Lowest level of a dodecomino with free and hard walls

· A · · ·
· B C D ·
E F G H I
· J K L ·

In the union of these 12 unit squares, a particle has the energy ∫|∇ψ|² + ∮αψ², so that ∂ψ/∂n + αψ = 0 on the boundary. Here α = ∞ (hard, ψ = 0) along the right of D; and α = 0 (free, or Neumann) on every other wall. Bound the lowest eigenvalue λ, in the continuum. Which shared edges matter most to the lower bound?

Bounds are rounded outwards (lower ones down, upper ones up). Gaps and losses come from the printed bounds.

Along a straight run of squares, the energy per unit probability is at least the lowest level of an interval with the same length and end coefficients.

direction | runs | length | α at the ends | level ≥
along x | A | 1 | 0, 0 | 0
along x | BCD | 3 | 0, ∞ | 0.2741
along x | EFGHI | 5 | 0, 0 | 0
along x | JKL | 3 | 0, 0 | 0
along y | ABFJ | 4 | 0, 0 | 0
along y | CGK, DHL | 3 | 0, 0 | 0
along y | E, I | 1 | 0, 0 | 0

No square's two runs are cheaper than A's, so slicing gives only λ ≥ 0.

From above, try a piecewise bilinear ψ with these corner values:

 · 17 17  ·  ·  ·
 · 17 15  8  0  ·
18 17 14  9  0  5
18 17 15 11  8  3
 · 16 15 12 11  ·

Summed over A to L, ∫|∇ψ|² = (16 + 40 + 220 + 436 + 6 + 40 + 136 + 402 + 154 + 16 + 76 + 52)/6 = 797/3 and ∫ψ² = (9808 + 8950 + 4870 + 868 + 11028 + 8950 + 5470 + 1956 + 628 + 8938 + 6358 + 3994)/36 = 35909/18. So λ ≤ 4782/35909 ≤ 0.1332.

Hersch's method gives each shared edge its own number p, and adds p∫ψ² over that edge to the energy on one side and −p∫ψ² on the other, which changes nothing in total. Each square then separates into intervals with these Robin coefficients at their ends (α at walls), and λ is at least the lowest square's level. The table gives each interval's two coefficients and its ground state, with rounded constants and coordinates measured within the square, and adds up the exact levels, each rounded down.

square | x ends: ground state | y ends: ground state | level ≥
A | (0, 0): 1 | (0.08, 0): cos(0.279(1−y)) | 0.0779
B | (0, 0.22): cos(0.453x) | (−0.04, −0.08): cosh(0.349y − 0.12) | 0.2047 − 0.1217 = 0.0830
C | (−0.22, 0.55): cos(0.434x + 0.47) | (−0.1, 0): cosh(0.322(1−y)) | 0.1880 − 0.1035 = 0.0845
D | (−0.55, ∞): sin(1.11(1−x)) | (−0.84, 0): cosh(1.07(1−y)) | 1.2347 − 1.1365 = 0.0982
E | (0, 0.08): cos(0.279x) | (0, 0): 1 | 0.0779
F | (−0.08, 0.13): cos(0.197x + 0.39) | (0, 0.04): cos(0.199y) | 0.0389 + 0.0394 = 0.0783
G | (−0.13, 0.26): cos(0.304x + 0.40) | (−0.1, 0.1): exp(−0.1y) | 0.0921 − 0.0100 = 0.0821
H | (−0.26, −0.08): cosh(0.599(1−x) − 0.13) | (−0.16, 0.84): cos(0.665y + 0.24) | −0.3590 + 0.4422 = 0.0832
I | (0.08, 0): cos(0.279(1−x)) | (0, 0): 1 | 0.0779
J | (0, 0.08): cos(0.279x) | (0, 0): 1 | 0.0779
K | (−0.08, 0.07): cosh(0.125(1−x) + 0.63) | (0, 0.1): cos(0.311y) | −0.0157 + 0.0967 = 0.0810
L | (−0.07, 0): cosh(0.268(1−x)) | (0, 0.16): cos(0.390y) | −0.0717 + 0.1518 = 0.0801

Hence λ ≥ 0.0779, set by A, E, I and J. Subdividing tightens this. Each row below uses the optimal p on its grid for the lower bound, and Rayleigh–Ritz with piecewise biquadratic functions for the upper one. Graded parts grow as 1:3:5:… from both ends.

parts per side | numbers p | functions | lower | upper | gap/upper | time
1 | 15 | 64 | 0.0804 | 0.1185 | 32% | 10 ms
2 equal | 78 | 224 | 0.0907 | 0.1143 | 21% | 30 ms
4 graded | 348 | 832 | 0.0997 | 0.1102 | 9.5% | 50 ms
8 graded | 1464 | 3200 | 0.1042 | 0.1086 | 4.1% | 0.2 s
16 graded | 6000 | 12544 | 0.1061 | 0.1079 | 1.7% | 0.7 s

The undivided squares give 0.0804 with optimal p. Here one edge at a time is held at p = 0, a plain Neumann cut, and the others are re-optimized.

edge | size of its best p | λ ≥ | loss
A–B or E–F or H–I | 0.08 | 0 | 0.0804
D–H | 0.84 | 0.0474 | 0.0330
C–D | 0.56 | 0.0571 | 0.0233
B–C | 0.22 | 0.0700 | 0.0104
G–H | 0.26 | 0.0744 | 0.0060
H–L | 0.16 | 0.0755 | 0.0049
F–G | 0.14 | 0.0778 | 0.0026
J–K | 0.08 | 0.0786 | 0.0018
G–K | 0.10 | 0.0790 | 0.0014
C–G | 0.11 | 0.0792 | 0.0012
K–L | 0.07 | 0.0792 | 0.0012
B–F | 0.04 | 0.0799 | 0.0005
F–J | 0.0006 | 0.0804 | <0.0001

The largest p, 0.84 at D–H, isn't the most needed: its two squares hold 5.5% of the best trial state, and those of A–B hold 24%.